Stacking of close-packed layers, with J₁, J₂, J₃ and J₄

An infinite stack of close-packed layers has each layer in position A, B or C, unlike the one below. Let σᵢ = +1 if the step to layer i is A→B, B→C or C→A, and −1 otherwise. The energy is the sum over i of w = −J₁σᵢ₋₁σᵢ − J₂σᵢ₋₂σᵢ − J₃σᵢ₋₃σᵢ − J₄σᵢ₋₄σᵢ. Bound the least energy per layer, E₀, over all sequences, for (J₁, J₂, J₃, J₄) = (7, −7, 3, −7), (1, 2, −1, 1) and (3, −2, −1, −1).

Call a layer h if its two neighbours have the same position, and c otherwise. Then σ changes sign exactly at the h layers, so the letters fix every term. A sequence is a walk v → v′ on 8 states, the last three symbols, and w(x) is the cost of appending x. For any function u, u(v′) − u(v) telescopes, so E₀ ≥ min [w + u(v′) − u(v)] over all steps. Any cycle's mean cost is an upper bound, and the best u reaches the minimum mean cycle.

For (7, −7, 3, −7), no step is cheaper than appending c to hhh, so E₀ ≥ −7 − 7 − 3 − 7 = −24. Let fₖ(v) = min [w + fₖ₋₁(v′)], with f₀ = 0, be the least cost of k steps from v.

v | w(c) | w(h) | f₁ | f₂ | f₃ | f₄
ccc | 4 | −4 | −4 | −22 | −26 | −36
cch | −18 | 18 | −18 | −22 | −32 | −36
chc | −4 | 4 | −4 | −14 | −18 | −36
chh | −10 | 10 | −10 | −20 | −24 | −28
hcc | −10 | 10 | −10 | −14 | −32 | −36
hch | −4 | 4 | −4 | −8 | −18 | −22
hhc | 10 | −10 | −10 | −14 | −18 | −28
hhh | −24 | 24 | −24 | −34 | −38 | −42

Cutting the walk into free pieces of k steps gives E₀ ≥ min fₖ/k = −24, −17, −38/3, −21/2. Karp's algorithm finds the cycle (ccch) = 8H, which gives E₀ ≤ −9, leaving gaps of 45%, 24%, 11%, 4.5%. Gaps are relative to the full range of the energy per layer, from the minimum to the maximum mean cycle, 33. Take u = min [fₖ + 9k] over k = 0 to 4. Then no excess Δ = w + u(v′) − u(v) + 9 is negative:

v | u | Δ(c) | Δ(h)
ccc | −4 | 13 | 0
cch | −9 | 0 | 34
chc | 0 | 0 | 13
chh | −2 | 0 | 5
hcc | −5 | 0 | 15
hch | 0 | 5 | 11
hhc | −1 | 15 | 0
hhh | −16 | 0 | 33

Δ vanishes along cch → chc → hcc → ccc → cch, which repeats (ccch), the polytype 8H with layers ABCABACB, so E₀ = (J₃ + 2J₄ − J₁)/2 = −9. No other cycle ties. A cheapest fault, …(ccch) cccch (ccch)…, pays 13 on ccc → ccc. Now vary J₃ alone. As E₀ is concave, certificates at the crossings and limits (not shown) prove the whole table.

a ground state | E₀ | range
(cch) = 6H | J₃ − 7 | J₃ ≤ −7
(ccch) = 8H | (J₃ − 21)/2 | −7 ≤ J₃ ≤ 49/9
(chh) = 9R | (−7 − 3J₃)/3 | J₃ ≥ 49/9

For (1, 2, −1, 1), no step is cheaper than appending c to hhc, so E₀ ≥ −1 − 2 − 1 − 1 = −5.

v | w(c) | w(h) | f₁ | f₂ | f₃ | f₄
ccc | −3 | 3 | −3 | −6 | −9 | −12
cch | 1 | −1 | −1 | −2 | −5 | −8
chc | −3 | 3 | −3 | −4 | −7 | −10
chh | 1 | −1 | −1 | −4 | −7 | −10
hcc | −1 | 1 | −1 | −4 | −7 | −10
hch | −1 | 1 | −1 | −4 | −5 | −8
hhc | −5 | 5 | −5 | −6 | −9 | −12
hhh | 3 | −3 | −3 | −6 | −9 | −12

So E₀ ≥ min fₖ/k = −5, −3, −3, −3. Karp's algorithm finds the cycle (c) = 3C, which gives E₀ ≤ −3, leaving gaps of 38%, 0, 0, 0. Gaps are relative to the full range, 16/3. Take u = min [fₖ + 3k] over k = 0 to 4. Then no excess Δ = w + u(v′) − u(v) + 3 is negative:

v | u | Δ(c) | Δ(h)
ccc | 0 | 0 | 6
cch | 0 | 4 | 2
chc | 0 | 0 | 6
chh | 0 | 2 | 2
hcc | 0 | 2 | 4
hch | 0 | 2 | 4
hhc | −2 | 0 | 10
hhh | 0 | 4 | 0

Δ vanishes along ccc → ccc, which repeats (c), the polytype 3C with layers ABC, so E₀ = −J₁ − J₂ − J₃ − J₄ = −3. The only other such cycle, (h) = 2H, shares no state with it, so there is no residual entropy. Now vary J₄ alone.

a ground state | E₀ | range
(ccch) = 8H | J₄ − 1 | J₄ ≤ −1/2
(c) = 3C | −2 − J₄ | J₄ ≥ −1/2

For (3, −2, −1, −1), no step is cheaper than appending c to cch, so E₀ ≥ −3 − 2 − 1 − 1 = −7.

v | w(c) | w(h) | f₁ | f₂ | f₃ | f₄
ccc | 1 | −1 | −1 | −8 | −11 | −12
cch | −7 | 7 | −7 | −10 | −11 | −16
chc | −3 | 3 | −3 | −4 | −9 | −12
chh | −3 | 3 | −3 | −4 | −7 | −10
hcc | −1 | 1 | −1 | −6 | −9 | −12
hch | −5 | 5 | −5 | −8 | −9 | −14
hhc | −1 | 1 | −1 | −4 | −7 | −10
hhh | −5 | 5 | −5 | −6 | −9 | −12

So E₀ ≥ min fₖ/k = −7, −5, −11/3, −4. Karp's algorithm finds the cycle (cch) = 6H, which gives E₀ ≤ −3, leaving gaps of 50%, 25%, 8.3%, 13%. Gaps are relative to the full range, 8. Take u = min [fₖ + 3k] over k = 0 to 4. Then no excess Δ = w + u(v′) − u(v) + 3 is negative:

v | u | Δ(c) | Δ(h)
ccc | −2 | 4 | 0
cch | −4 | 0 | 14
chc | 0 | 0 | 4
chh | 0 | 0 | 4
hcc | 0 | 0 | 0
hch | −2 | 0 | 10
hhc | 0 | 2 | 2
hhh | −2 | 0 | 8

Δ vanishes along cch → chc → hcc → cch, which repeats (cch), the polytype 6H with layers ABCACB, so E₀ = (J₂ + 3J₃ + J₄ − J₁)/3 = −3. Other cycles, such as (ccch) = 8H, have no excess either. In all, 5 steps on 4 states lie on such cycles. The largest eigenvalue of their adjacency matrix is the root 1.2207 of x⁴ − x − 1, whose logarithm, 0.199, is the residual entropy per layer. Now vary J₂ alone.

a ground state | E₀ | range
(ch) = 4H | 1 + J₂ | J₂ ≤ −5
(cch) = 6H | (J₂ − 7)/3 | −5 ≤ J₂ ≤ −2
(ccch) = 8H | −3 | −2 ≤ J₂ ≤ 2
(c) = 3C | −1 − J₂ | J₂ ≥ 2